A particle in a wavy disc with the harmonics 2 and 6

A hard wall follows (1.25ρ cos t, ρ sin t), with ρ = 1 + 0.2 cos 2t + 0.02 cos 6t. Bound the lowest eigenvalue λ of the continuum −∇² inside.

Bounds, including those on the sums u and v, are rounded outwards (lower ones down, upper ones up). Percentages come from the printed bounds.

The area is 1.27525π, so Faber–Krahn gives λ ≥ 4.534. In polar coordinates, these two sums solve −∇²ψ = k²ψ exactly, for k = 2.28 and 2.38:

u = J₀(2.28r) + 0.91 J₂(2.28r) cos 2θ − 0.6 J₄(2.28r) cos 4θ + 5.3 J₆(2.28r) cos 6θ
v = J₀(2.38r) + 0.92 J₂(2.38r) cos 2θ − 0.61 J₄(2.38r) cos 4θ + 3.9 J₆(2.38r) cos 6θ

Along the part of the wall that symmetry doesn't repeat, with each term rounded to three decimals and left out if that gives zero:

t | r, θ | u on the wall | v on the wall
0° | 1.525, 0.0° | −0.377 + 0.420 − 0.121 + 0.130 = 0.052 | −0.394 + 0.405 − 0.137 + 0.119 = −0.007
7.5° | 1.505, 6.0° | −0.370 + 0.415 − 0.106 + 0.098 = 0.037 | −0.390 + 0.403 − 0.121 + 0.090 = −0.018
15° | 1.449, 12.1° | −0.345 + 0.397 − 0.070 + 0.030 = 0.012 | −0.372 + 0.390 − 0.080 + 0.027 = −0.035
22.5° | 1.371, 18.3° | −0.300 + 0.355 − 0.026 − 0.026 = 0.003 | −0.336 + 0.354 − 0.030 − 0.024 = −0.036
30° | 1.288, 24.8° | −0.238 + 0.286 + 0.012 − 0.046 = 0.014 | −0.281 + 0.290 + 0.014 − 0.043 = −0.020
37.5° | 1.207, 31.5° | −0.165 + 0.195 + 0.036 − 0.038 = 0.028 | −0.214 + 0.201 + 0.042 − 0.035 = −0.006
45° | 1.132, 38.7° | −0.088 + 0.091 + 0.044 − 0.016 = 0.031 | −0.140 + 0.095 + 0.052 − 0.015 = −0.008
52.5° | 1.058, 46.2° | −0.004 − 0.016 + 0.039 + 0.002 = 0.021 | −0.057 − 0.017 + 0.046 + 0.002 = −0.026
60° | 0.983, 54.2° | 0.088 − 0.116 + 0.024 + 0.010 = 0.006 | 0.035 − 0.122 + 0.029 + 0.009 = −0.049
67.5° | 0.908, 62.6° | 0.184 − 0.193 + 0.008 + 0.007 = 0.006 | 0.132 − 0.206 + 0.009 + 0.007 = −0.058
75° | 0.842, 71.5° | 0.270 − 0.243 − 0.005 + 0.002 = 0.024 | 0.221 − 0.260 − 0.006 + 0.002 = −0.043
82.5° | 0.796, 80.7° | 0.331 − 0.267 − 0.011 − 0.002 = 0.051 | 0.284 − 0.287 − 0.014 − 0.002 = −0.019
90° | 0.780, 90.0° | 0.353 − 0.274 − 0.013 − 0.003 = 0.063 | 0.307 − 0.294 − 0.016 − 0.003 = −0.006

A fine grid with a bound on the second derivative proves u ≥ 0.0028 and v ≤ −0.0051 on the whole wall. As v(0) = 1, a nodal domain of v lies inside, so λ ≤ 2.38² = 5.6644. If u were negative somewhere inside, that nodal domain would have the level 2.28², and so by Faber–Krahn an area of at least 1.112π. For r ≤ 0.45, |Jₘ(x)| ≤ (x/2)ᵐ/m! gives u ≥ J₀(1.026) − 0.122 > 0. The remaining area 1.07275π is too small. So u is positive, and by Barta λ ≥ 2.28² = 5.1984. Linear programs for the coefficients, which must leave a margin for the gaps in the grid, give:

highest order | lower | upper | gap/upper | time
0 | 2.48 | 9.51 | 74% | 0.2 s
2 | 5.04 | 5.82 | 13% | 0.4 s
4 | 5.07 | 5.77 | 12% | 0.5 s
8 | 5.31 | 5.52 | 3.8% | 0.7 s
14 | 5.383 | 5.444 | 1.1% | 1.0 s
22 | 5.393 | 5.434 | 0.75% | 1.3 s
34 | 5.394 | 5.433 | 0.72% | 1.6 s

The best lower bound, 5.394, beats Faber–Krahn by 19%.